Moment hierarchy for a compass-type model on a bond-depleted simple cubic lattice, K = (1, 1)

Spins 1/2 with Pauli matrices σ = (X, Y, Z) sit on an infinite simple cubic lattice with 1/4 of its bonds removed. Its 3D cell has four sites (A1, A2, B1, B2), and B2(−1,1,0) is B2 shifted by (−1,1,0) cells. Each cell's nine bonds form two symmetry classes:
class 1, K₁ = 1: x-bonds A1–B2, A1–B2(−1,1,0), A2–B1, A2–B1(1,−1,0); y-bonds A1–B1, A1–B1(0,−1,−1), A2–B2, A2–B2(0,1,1) (making sheets)
class 2, K₂ = 1: z-bond A1–A2(−1,0,0) (making dimers)
H = Σ K σᵞᵢσᵞⱼ counts each bond once. Here γ is the bond's own axis. Bound the ground-state energy per site, e.

Bounds and proved ranges are rounded outwards (lower ends down, upper ends up). Gaps and percentages come from the printed numbers.

Let k₁, k₂ be the means of ⟨σᵞσᵞ⟩ over each class. Then e = 2k₁ + 0.25 k₂. A symmetry that permutes the bonds' axes permutes X, Y and Z with them, by a rotation that includes time reversal if the permutation is odd. Squares give a first bound. Products are symmetrized, so that anticommuting strings cancel, and a string outside H is bounded by ±1.
Call A1 site 0 and B2, B2(−1,1,0), B1, B1(0,−1,−1), A2(−1,0,0) sites 1 to 5, with T₁ = X₀X₁+X₀X₂+Y₀Y₃+Y₀Y₄ and T₂ = Z₀Z₅. For V = 2.9 + T₁ + 0.5 T₂,
  0 ≤ V² = 8.41 + 5.8 T₁ + 2.9 T₂ + T₁² + T₁T₂ + 0.25 T₂².
On average T₁ = 4k₁, T₂ = k₂, T₁² ≤ 8, T₁T₂ = 0 and T₂² = 1, so 23.2 k₁ + 2.9 k₂ ≥ −16.66.
Multiplying by 5/58 gives e ≥ −1.4363.

Any state bounds e from above. These repeat a unit along the given cell vectors, perhaps with commuting or disjoint gates on top, so that interval arithmetic can evaluate them on the infinite lattice.
optimized unit | repeated by | e ≤
four unentangled spins | (1,0,0) (0,1,0) (0,0,1) | −1 + 10⁻⁶
four spins with 9 commuting gates exp(−iθSᶻSᶻ), one a bond, in local axes | (1,0,0) (0,1,0) (0,0,1) | −1.1484
one 16-site cluster | (1,0,−1) (1,−2,−1) (0,1,2) | −1.1030
one 16-site cluster joined by two 4-site, two 3-site and one 2-site gate | (1,0,−1) (1,−2,−1) (0,1,2) | −1.1476

The matrix ⟨P†Q⟩ over any list of operators is positive semidefinite in every state. A ground state averaged over symmetries keeps its energy, so entries can be equated under translations and 16 point operations, and many vanish or coincide by spin symmetries and time reversal. Optimizing over the remaining entries, or moments, is a semidefinite program, whose dual certificate is verified in interval arithmetic. Lists are centred on A1 and B1, with 1 included, and reach is the sum of an operator's sites' distances from the centre, in bonds. For example, with A1, B2, B1, A2(−1,0,0) as sites 0 to 3, the matrix's real part includes
P \ Q | X₀ | X₁ | iY₀Z₃ | iZ₀Y₂
X₀ | 1 | k₁ | −k₂ | k₁
X₁ | k₁ | 1 | 0 | 0
iY₀Z₃ | −k₂ | 0 | 1 | 0
iZ₀Y₂ | k₁ | 0 | 0 | 1

rung | operators added (how many at each centre) | moments | e ≥ | relative gap to −1.1484 | uncertified k₁, k₂ | seconds
1 | X, Y, Z to reach 1 (18+15); H's own bond strings to reach 1 (5+4) | 4 | −1.4362 | 25% | −0.70, −0.17 | <0.1
2 | X, Y, Z to reach 6 (723+735); H's own bond strings to reach 7 (129+136) | 317 | −1.4362 | 25% | −0.70, −0.17 | 0.9
3 | other Pauli strings on bonds to reach 11 (3376+3392) | 424 | −1.2507 | 8.9% | −0.59, −0.28 | 1
4 | products of spins two steps apart to reach 4 (756+720) | 853 | −1.2340 | 7.5% | −0.58, −0.26 | 3
5 | three-spin products to reach 4 (810+702) | 1092 | −1.2179 | 6.1% | −0.58, −0.26 | 4
6 | H's own bond strings to reach 9 (257+240); products of spins two steps apart to reach 8 (4194+4230); three-spin products to reach 7 (3132+2808) | 3571 | −1.2139 | 5.7% | −0.58, −0.26 | 59
Three-spin products live on connected triples.

Starting from rung 5's −1.2179, each group of operators is either dropped or extended by one shell, and the extensions' gains were used to choose rung 6:
operators | e ≥ if dropped | next reach (how many) | moments | e ≥ if extended
X, Y, Z | −1.2340 | not run | – | –
H's own bond strings | −1.2190 | 9 (257+240) | 1510 | −1.2176
other Pauli strings on bonds | −1.2353 | not run | – | –
products of spins two steps apart | −1.2304 | 6 (2016+1944) | 1448 | −1.2168
three-spin products | −1.2340 | 5 (1296+1350) | 1417 | −1.2175
Dropping other Pauli strings on bonds costs most, 0.0174 or 25% of that rung's gap. Of the extensions that were run, that of products of spins two steps apart gains most, 0.0011 or 1.6% of that rung's gap.

Rung 6 raises the −1.4363 worked out above to −1.2139, with a separate certificate that isn't printed. So −1.2139 ≤ e ≤ −1.1484, which is 0.1484 to 0.2139 below the unentangled state's −1. Diagonalizing 16 sites with periods (1,0,1) (1,0,−1) (1,−2,−1) gives an uncertified −1.2522, which the lower bound rules out for the infinite lattice. Minimizing and maximizing a mean under rung 5 and e ≤ −1.1484 bounds it too.
symmetry-averaged mean | rung 6, uncertified | best trial state | proved range
k₁ | −0.575 | −0.547 | −0.592 to −0.503
k₂ | −0.255 | −0.216 | −0.563 to 0.118

At other values of K₂, rung 5 and a state with commuting gates, its repeating unit and angles chosen afresh for each row, give these bounds, beside the rung's uncertified means:
K₂ | e ≥ | e ≤ | relative gap | k₁ | k₂
0.25 | −1.1858 | −1.1228 | 5.6% | −0.59 | −0.08
0.5 | −1.1927 | −1.1280 | 5.7% | −0.59 | −0.14
0.75 | −1.2035 | −1.1365 | 5.9% | −0.58 | −0.20
1.25 | −1.2355 | −1.1635 | 6.2% | −0.57 | −0.31
1.5 | −1.2561 | −1.1818 | 6.3% | −0.56 | −0.35
2 | −1.3052 | −1.2269 | 6.4% | −0.54 | −0.43